Bounds on ⟨1/r₁₂⟩ in the lowest ¹P° and ³P° states of the two-electron ion with Z = 1.3

Two electrons move in continuous space around a fixed nucleus of charge 1.3. In atomic units,
H = p₁²/2 + p₂²/2 − 1.3/r₁ − 1.3/r₂ + 1/r₁₂.
The ¹P° sector has L = 1, odd parity and symmetry in the positions of 1 and 2, and ³P° the opposite exchange symmetry. Enclose ⟨1/r₁₂⟩ in the lowest ¹P° and ³P° states of the exact problem.

Bounds and intervals are rounded outwards (lower ends down, upper ends up). Percentages come from the printed bounds.

Let E(h) be the sector's lowest level for H + hO. The exact state of H is a trial function for it, so E(h) ≤ E(0) + h⟨O⟩, and for h > 0
(E(h) − E(0))/h ≤ ⟨O⟩ ≤ (E(0) − E(−h))/h.
Both sides need lower bounds on E(±h), but only an upper bound on E(0), which Rayleigh–Ritz gives. The lower bounds are Temple's E ≥ ⟨H⟩ − σ²/(ρ − ⟨H⟩), with σ² the variance of Lehmann's optimal function. The number ρ bounds the second level of H ± hO from below. It comes from a comparison atom with a fixed centre, by Bazley's projection, which replaces 1/r₁₂ by the inverse of the matrix of r₁₂ on a few hydrogenic states. If each energy is enclosed to within δ, then for small h the interval's width is about |E″|h + 2δ/h, and the two errors balance at h = √(2δ/|E″|). There is no bound where no trial function gets below ρ at one of ±h.

O = 1/r₁₂ in the ¹P° state. The functions are
ψ = [w₂P(Ω) + w₁P(Ω − 2)] exp(−1.3r₁ − 0.33r₂) + w₂P(Ω − 2) exp(−1.5r₁ − 1.5r₂) + (1 ↔ 2),
where wⱼ = xⱼ + iyⱼ, and each P(n) is any polynomial of degree n in r₁, r₂, r₁₂ (absent for n < 0).
h | ⟨O⟩ at Ω = 3 (28 terms, 0.4 s) | ⟨O⟩ at Ω = 4 (55 terms, 2 s) | ⟨O⟩ at Ω = 6 (154 terms, 10 s)
0.1 | no bound | no bound | no bound
0.03 | [−1.6, 0.2] | [−0.05, 0.09] | [0.066, 0.079]
0.01 | [−0.46, 0.35] | [0.00, 0.11] | [0.0714, 0.0771]
0.003 | [−1.3, 1.2] | [−0.09, 0.21] | [0.0696, 0.0790]
0.001 | [−3.7, 3.6] | [−0.38, 0.50] | [0.061, 0.088]
0.0003 | [−12, 12] | [−1.4, 1.6] | [0.032, 0.117]
At h = −0.01, H + hO = 0.5p₁² + 0.5p₂² − 1.3/r₁ − 1.3/r₂ + 0.99/r₁₂. Without the repulsion its second level is 1s3p at −0.938889, and projecting on 8 states gives −0.853450, so ρ = −0.85345. The last column's entry at h = 0.01 comes from E(−0.01) ≥ −0.8570581, E(0) ≤ −0.8562880 and E(0.01) ≥ −0.8555739, and the others likewise from bounds that aren't shown. The Ritz functions themselves give ⟨O⟩ = 0.0795, 0.0764 and 0.0751, uncertified.

O = 1/r₁₂ in the ³P° state. The functions are
ψ = [w₂P(Ω) + w₁P(Ω − 2)] exp(−1.3r₁ − 0.33r₂) + w₂P(Ω − 2) exp(−1.5r₁ − 1.5r₂) − (1 ↔ 2).
h | ⟨O⟩ at Ω = 3 (28 terms, 0.4 s) | ⟨O⟩ at Ω = 4 (55 terms, 2 s) | ⟨O⟩ at Ω = 6 (154 terms, 10 s)
0.1 | no bound | no bound | no bound
0.03 | [−0.68, 0.15] | [−0.002, 0.091] | [0.071, 0.084]
0.01 | [−0.37, 0.33] | [0.019, 0.112] | [0.0760, 0.0812]
0.003 | [−1.1, 1.1] | [−0.07, 0.21] | [0.0750, 0.0823]
0.001 | [−3.2, 3.1] | [−0.34, 0.48] | [0.069, 0.089]
0.0003 | [−11, 11] | [−1.3, 1.5] | [0.047, 0.110]
At h = −0.01, H + hO = 0.5p₁² + 0.5p₂² − 1.3/r₁ − 1.3/r₂ + 0.99/r₁₂. Without the repulsion its second level is 1s3p at −0.938889, and projecting on 8 states gives −0.853450, so ρ = −0.85345. The last column's entry at h = 0.01 comes from E(−0.01) ≥ −0.8574184, E(0) ≤ −0.8566064 and E(0.01) ≥ −0.8558457, and the others likewise from bounds that aren't shown. The Ritz functions themselves give ⟨O⟩ = 0.0833, 0.0804 and 0.0793, uncertified.

What follows, from the best two ends in each table.
In ¹P°, 0.0714 ≤ ⟨1/r₁₂⟩ ≤ 0.0771, a width of 7.7% of its midpoint. The virial theorem, 2E = −2.6⟨1/r₁⟩ + ⟨1/r₁₂⟩, with Lehmann's and Ritz's −0.8562912 ≤ E ≤ −0.8562880, gives 0.6861 ≤ ⟨1/r₁⟩ ≤ 0.6884.
In ³P°, 0.0760 ≤ ⟨1/r₁₂⟩ ≤ 0.0812, a width of 6.6% of its midpoint. The virial theorem, 2E = −2.6⟨1/r₁⟩ + ⟨1/r₁₂⟩, with Lehmann's and Ritz's −0.8566093 ≤ E ≤ −0.8566064, gives 0.6881 ≤ ⟨1/r₁⟩ ≤ 0.6902.
³P° lies below ¹P°, but these bounds don't say which has more repulsion.